Handy–Bessis bounds for the potential −2/r + r (two dimensions, ℓ = 3)

A particle in two dimensions has H = ½p² + V(r), with V = −2/r + r and ħ = m = 1. Its angular momentum is ℓ = 3. Bound the lowest level of this sector, E₀.

Bounds, including derived ones, are rounded outwards (lower ones down, upper ones up). Widths and widening factors come from the printed numbers.

The reduced radial function u obeys −0.5u″ + Uu = Eu, with U = 4.375r⁻² − 2r⁻¹ + r, and vanishes at the origin like r^(7/2). The lowest state has no node, so μₜ = ∫rᵗ Gu dr, with G = r^(7/2), are the moments of a positive measure. For a test function Gh, (H − E)Gh = GR with
  R = −0.5h″ − 3.5r⁻¹h′ + (r − 2r⁻¹ − E)h.
At E = E₀, ∫GRu dr = 0. Taking h = rᵗ gives
  μₜ₊₁ − Eμₜ − 2μₜ₋₁ − 0.5t(t + 6)μₜ₋₂ = 0
With μ₀ = 1, in terms of E and μ₁,
  μ₋₁ = −0.5E + 0.5μ₁
  μ₂ = 2 − 1.75E + 1.75μ₁ + Eμ₁
  μ₃ = 8 + 2E − 1.75E² + 2μ₁ + 1.75Eμ₁ + E²μ₁
  μ₄ = 4 + 4.5E + 2E² − 1.75E³ + 17μ₁ + 4Eμ₁ + 1.75E²μ₁ + E³μ₁
  μ₅ = 56 − 27E + E² + 2E³ − 1.75E⁴ + 39μ₁ + 40.5Eμ₁ + 6E²μ₁ + 1.75E³μ₁ + E⁴μ₁

Their Hankel matrix must be positive, also when weighted by r⁻¹. For instance,
  μ₂ − μ₁² = 2 − 1.75E + 1.75μ₁ + Eμ₁ − μ₁² ≥ 0
  μ₁μ₃ − μ₂² = (−64 + 112E − 49E² + 16μ₁ + 66Eμ₁ + 28E²μ₁ − 17μ₁² − 28Eμ₁²)/16 ≥ 0
Where that fails, some h has R > 0, which the integral above forbids at E₀. At E = 2.4,
  h = r⁵ + 200r⁴ − 3400r³ + 21400r² − 60400r + 65500
  h′ = 5r⁴ + 800r³ − 10200r² + 42800r − 60400
  h″ = 20r³ + 2400r² − 20400r + 42800
  R = r⁶ + 197.6r⁵ − 3882r⁴ + 29132.5r³ − 108960r² + 213560r − 207600 + 80400r⁻¹
R is positive for r > 0, with minimum 98 at r ≈ 3.15. As h > 0 too, the local energy E + R/h exceeds E, and E₀ > 2.4 (Barta).
At E = 3.2,
  h = r⁷ + 300r⁶ − 7000r⁵ + 61000r⁴ − 238000r³ + 298000r² + 522000r − 1310500
  h′ = 7r⁶ + 1800r⁵ − 35000r⁴ + 244000r³ − 714000r² + 596000r + 522000
  h″ = 42r⁵ + 9000r⁴ − 140000r³ + 732000r² − 1428000r + 596000
  R = r⁸ + 296.8r⁷ − 7962r⁶ + 82754.5r⁵ − 430000r⁴ + 1130100r³ − 1175600r² − 363900r + 765600 + 794000r⁻¹
R is positive for r > 0, with minimum 920 at r ≈ 4.30. Here h changes sign at r ≈ 3.58. Kept only where h < 0, so that hR < 0, the test function is a trial state of energy below E, so E₀ < 3.2.
The table has the best bounds found as more moments are used, each with an exactly checked h. Diagonalization guides the search for E. The interval's width is relative to the first excitation energy in this sector, E₁ − E₀ ≈ 1.19.

moments up to | matrix size | E₀ | width | seconds
r² | 2 | none | — | 0.02
r⁴ | 3 | [1.22, 4.18] | 2.5 | 0.05
r⁶ | 4 | [2.51, 4.08] | 1.3 | 0.04
r⁸ | 5 | [2.720, 3.07] | 0.29 | 0.04
r¹⁰ | 6 | [2.749, 2.784] | 0.029 | 0.05
r¹² | 7 | [2.749, 2.7583] | 0.0078 | 0.06
r¹⁴ | 8 | [2.7554, 2.75677] | 0.0012 | 0.07
r¹⁶ | 9 | [2.75650, 2.75674] | 2.0×10⁻⁴ | 0.09
r²⁰ | 11 | [2.7565518, 2.7565576] | 4.9×10⁻⁶ | 0.1
r²⁴ | 13 | [2.75655599, 2.75655614] | 1.3×10⁻⁷ | 0.2

With moments up to r¹⁰: leaving out the matrix weighted by r⁻¹ widens the interval to [2.749, 2.84], by a factor of 2.6. Any positive factor may multiply both the measure and the test function, which changes the recursion. With moments up to r¹⁰, and factors scaled to the diagonalized state's size:

factor | E₀ | width
exp(−0.8r) | [2.7552, 2.7578] | 0.0022
exp(−2r) | [2.75646, 2.75669] | 1.9×10⁻⁴
exp(−5r) | [2.66, 2.782] | 0.10

With the factor exp(−2r),
  R = −0.5h″ + (2 − 3.5r⁻¹)h′ + (r − 2 + 5r⁻¹ − E)h
  μₜ₊₁ − [2 + E]μₜ + (2t + 5)μₜ₋₁ − 0.5t(t + 6)μₜ₋₂ = 0
At E = 2.75,
  h = r⁵ − 67r³ + 220r² + 17r + 167
  h′ = 5r⁴ − 201r² + 440r + 17
  h″ = 20r³ − 402r + 440
  R = r⁶ − 4.75r⁵ − 52r⁴ + 510.75r³ − 1765r² + 2970.75r − 2434.25 + 775.5r⁻¹
R is positive for r > 0, with minimum 0.19 at r ≈ 2.25. Also h > 0, so E₀ > 2.75.
At E = 2.7575,
  h = r⁷ + 50r⁶ − 880r⁵ + 4600r⁴ − 7530r³ + 1850r² − 19400r − 8540
  h′ = 7r⁶ + 300r⁵ − 4400r⁴ + 18400r³ − 22590r² + 3700r − 19400
  h″ = 42r⁵ + 1500r⁴ − 17600r³ + 55200r² − 45180r + 3700
  R = r⁸ + 45.2425r⁷ − 1098.875r⁶ + 9591.1r⁵ − 44414.5r⁴ + 121673.975r³ − 203031.375r² + 202060.5r − 109970.95 + 25200r⁻¹
R is positive for r > 0, with minimum 5.4 at r ≈ 2.82. Here h changes sign at r ≈ 5.41, so E₀ < 2.7575.

moments up to | E₀ with this factor | width | seconds
r² | ≥ 2.59 | — | 0.02
r⁴ | [2.60, 2.799] | 0.17 | 0.03
r⁶ | [2.751, 2.783] | 0.027 | 0.04
r⁸ | [2.7545, 2.7572] | 0.0023 | 0.05
r¹⁰ | [2.75646, 2.75669] | 1.9×10⁻⁴ | 0.05
r¹² | [2.7565511, 2.756578] | 2.3×10⁻⁵ | 0.06
r¹⁴ | [2.7565530, 2.75655632] | 2.8×10⁻⁶ | 0.07
r¹⁶ | [2.75655598, 2.75655629] | 2.6×10⁻⁷ | 0.09

Together, these bounds put E₀ in [2.75655599, 2.75655614].

Perturbation theory about the Coulomb potential −7/r, whose lowest state is r^(7/2) exp(−2r), multiplies that state by 1 + h₁ + h₂ + …, with
  h₁ = (40r − 7r²)/28
  h₂ = (17163r² − 6328r³ + 588r⁴)/18816
Its partial sums, of the terms as rounded, compare with the best bounds on E₀ as follows.

order | energy term | sum | (sum − nearer bound)/(E₁ − E₀)
0 and 1 | 20/7 ≈ 2.85714 | 2.85714 | 0.085
2 | −121/784 ≈ −0.15434 | 2.70280 | −0.045
3 | 1019/12544 ≈ 0.08123 | 2.78403 | 0.023
4 | ≈ −0.03990 | 2.74413 | −0.010
5 | ≈ 0.01815 | 2.76228 | 0.0048
6 | ≈ −0.01190 | 2.75038 | −0.0052

Let E* be the lowest level for ℓ = 4. With test functions r^(9/2) exp(−2r) h,
  R = −0.5h″ + (2 − 4.5r⁻¹)h′ + (r − 2 + 7r⁻¹ − E)h
  μₜ₊₁ − [2 + E]μₜ + (2t + 7)μₜ₋₁ − 0.5t(t + 8)μₜ₋₂ = 0
  μ₋₁ = (2 + E − μ₁)/7
  μ₂ = (−108 + 9E + 19μ₁ + 14Eμ₁)/14
  μ₃ = (−76 − 90E + 9E² − 116μ₁ + 47Eμ₁ + 14E²μ₁)/14
At E = 3.522,
  h = r⁵ + 20r⁴ − 320r³ + 1130r² − 680r + 760
  h′ = 5r⁴ + 80r³ − 960r² + 2260r − 680
  h″ = 20r³ + 240r² − 1920r + 2260
  R = r⁶ + 14.478r⁵ − 413.44r⁴ + 3164.54r³ − 11559.86r² + 22224.96r − 21616.72 + 8380r⁻¹
R is positive for r > 0, with minimum 2.3 at r ≈ 2.56. Also h > 0, so E* > 3.522.
At E = 3.6,
  h = r³ − 26r + 15
  h′ = 3r² − 26
  h″ = 6r
  R = r⁴ − 5.6r³ − 13r² + 144.1r − 318 + 222r⁻¹
R is positive for r > 0, with minimum 0.32 at r ≈ 1.90. Here h changes sign at r ≈ 0.585 and 4.78, so E* < 3.6.
Moments up to r¹⁶ put E* in [3.53168038, 3.53168094], and E* − E₀ in [0.77512424, 0.77512495].